The dipole moment μ_z of H₂AlOH from energy bounds alone

H₂AlOH has a symmetric H₂Al–O unit in the yz plane, with z pointing from Al to O, and H′ turned about z by τ from the +y side. It has Al–H = 1.58 Å, Al–O = 1.71 Å, O–H′ = 0.96 Å, ∠HAlO = 118°, ∠AlOH′ = 126° and τ = 0°. Ĥ is the Coulomb Hamiltonian of 8 electrons (16 more are frozen) in 8 orbitals: 8a′² 9a′² 2a″² 10a′² of Hartree–Fock (RHF) in cc-pVDZ, and the span of their 4 most occupied MP2 natural virtuals. Its rounded integrals define a finite-basis problem, not the continuum one. Energies are in mEh, with totals counted from E(RHF) = −318.564 Eh. The Fock levels are 8a′ −547 (46% on O), 9a′ −492 (43% on O), 2a″ −490 (94% on O), 10a′ −425 (68% on H), 11a′ 423 (53% on Al), 12a′ 624, 3a″ 745 and 13a′ 954. Percentages are uncertified weights of orbitals on sets of like atoms and, below, of vectors in excitations i → a of the RHF determinant (only the largest are listed).

ψ is the lowest of 924 ¹A′ states (in Cs), and A is the dipole moment μ_z, Σqz over all charges q, about the centre of nuclear charge (in D). Operators are projected on these states. Enclose ⟨A⟩ in ψ from the concavity of the lowest energy of Ĥ + λA, using a sharp floor under the second level and these trial states, found anew at each λ in fixed orbitals: configuration interaction truncated by excitation rank. Bounds are rounded outwards. Widths are taken from the printed bounds; other table entries, intermediate steps and diagnostics use unrounded values.

As exceptions, the worked example's bounds on ⟨A⟩, its δ, each λ* and ratios quoted in the text come from the printed numbers. The Ritz bound U is rounded up, and Temple's L down.

Shell by shell, RHF gives −1.740 (frozen electrons) − 2×0.139 (8a′) + 2×0.902 (9a′) − 2×4.958 (2a″) + 2×5.033 (10a′) ≈ −0.06. A's spectrum lies between A₋ = −35.7 and A₊ = 41.3. With ψ as a trial state, the lowest ¹A′ level of Ĥ + λ(A + 0.1) obeys E₀(λ) ≤ E₀(0) + λ(⟨A⟩ + 0.1). So ⟨A⟩ is enclosed by a Ritz bound U ≥ E₀(0) and Temple's L = E − σ²/(β − E) ≤ E₀(±λ), where E and σ are a trial state's mean energy and spread. β is the second level (at λ = 0, 87% 10a′ → 11a′) rounded down, and is proved by an untimed Cholesky factorization after lifting the lowest state. λ is in mEh per D.

CISDT (299 functions) has U = −64.69. At λ = 20, L = −67.489 − 73.775²/(545 + 67.489) ≈ −76.38, so ⟨A⟩ ≥ −0.1 + (−76.38 + 64.69)/20 ≈ −0.7. At λ = −20, L = −72.293 − 78.373²/(388 + 72.293) ≈ −85.64, so ⟨A⟩ ≤ −0.1 + (−64.69 + 85.64)/20 ≈ 1.0.
λ | E | σ | β | L | ⟨A⟩
−100 | −520.56 | 89.7 | −289 | −555.28 | ≤ 4.9
−50 | −105.34 | 79.2 | 74 | −140.32 | ≤ 1.5
−20 | −72.29 | 78.4 | 388 | −85.64 | ≤ 1.0
−10 | −67.24 | 77.7 | 484 | −78.20 | ≤ 1.3
−5 | −65.65 | 77.3 | 524 | −75.79 | ≤ 2.2
0 | −64.70 | 76.8 | 544 | −74.38 | –
5 | −64.38 | 76.2 | 548 | −73.86 | ≥ −2.0
10 | −64.73 | 75.5 | 548 | −74.03 | ≥ −1.1
20 | −67.49 | 73.8 | 545 | −76.38 | ≥ −0.7
50 | −95.04 | 66.8 | 490 | −102.68 | ≥ −0.9
100 | −247.34 | 63.7 | 127 | −258.17 | ≥ −2.1

Summed over excited states, the uncertified curvature −E₀″(0) is χ = 2×1.72²/771 (59% 10a′ → 12a′) + 2×1.41²/801 (50% 9a′ → 12a′) + 2×1.14²/1162 (29% 9a′ 10a′ → 11a′²) + 2×1.14²/1177 (22% 8a′ → 13a′) + … ≈ 0.0255. If the uncertainty δ = U − L(0) = 9.69 and χ stayed constant, ±λ would give a width of 2δ/λ + χλ, which is least, 1.4, at λ* = √(19.38/0.0255) ≈ 28. Of the actual 1.7, rounding aside, about 58% comes from the errors of L, 32% from curvature and the rest from the error of U. Upper bounds E cannot replace L: doing so at λ = ±0.2 would claim [0.0245, 0.0296], and miss the true 0.0335.

For each trial space, trying round λ in a range set by λ*, the excitation gap and A's spread, and with the width in units of 0.0958, the distance from RHF's −0.0623 to the uncertified true 0.0335:
trial | dimension | ms each | δ | λ* | best λ tried | lower | upper | width
RHF | 1 | <0.1 | 230 | 130 | 50, −20 | −7 | 17 | 250
CISD | 87 | 0.7 | 11 | 29 | ±20 | −0.9 | 1.1 | 21
CISDT | 299 | 5 | 9.7 | 28 | ±20 | −0.7 | 1.0 | 18
CISDTQ | 625 | 33 | 0.18 | 3.8 | ±5 | −0.07 | 0.14 | 2.2
CISDTQ5 | 837 | 80 | 0.13 | 3.2 | ±2 | −0.06 | 0.13 | 2.0
CISDTQ56 | 913 | 110 | 0.00080 | 0.25 | ±0.2 | 0.026 | 0.041 | 0.16

From CISDT to CISDTQ56, δ shrinks 12000-fold and the width 110-fold. The RHF value, −0.0623, is first excluded by CISDTQ5, and CISDTQ56 proves that correlation in this space raises ⟨A⟩ by 0.088 to 0.104 D. ⟨A⟩ is positive, as CISDTQ56 is the first to prove; RHF has it wrong. Of the uncertified shift, 0.0958, changes of occupation (chiefly 9a′ −0.018, 2a″ −0.021, 10a′ −0.023, 11a′ +0.026 and 3a″ +0.021) supply 0.0734. The other 0.0224 is off-diagonal, A_pq times the density matrix, with its largest terms from 10a′–12a′ (2×1.77×0.00740 ≈ 0.026), 12a′–13a′ (2×2.55×(−0.00412) ≈ −0.021) and 2a″–3a″ (2×0.920×0.00724 ≈ 0.013).

Varying Al–O, with new orbitals, CISDTQ56 gives:
Al–O | RHF value | β − U | δ | λ | lower | upper
1.50 Å | 0.765 | 616 | 0.00064 | ±0.2 | 0.835 | 0.846
1.71 Å | −0.062 | 610 | 0.00080 | ±0.2 | 0.026 | 0.041
2.00 Å | −1.348 | 554 | 0.00099 | ±0.2 | −1.266 | −1.248
2.30 Å | −2.72 | 445 | 0.0028 | ±0.5 | −2.665 | −2.630
2.70 Å | −4.398 | 320 | 0.0013 | ±0.2 | −3.836 | −3.800

So ⟨A⟩ falls at each step from 1.50 Å to 2.70 Å, and it has opposite signs at 1.71 Å and 2.00 Å.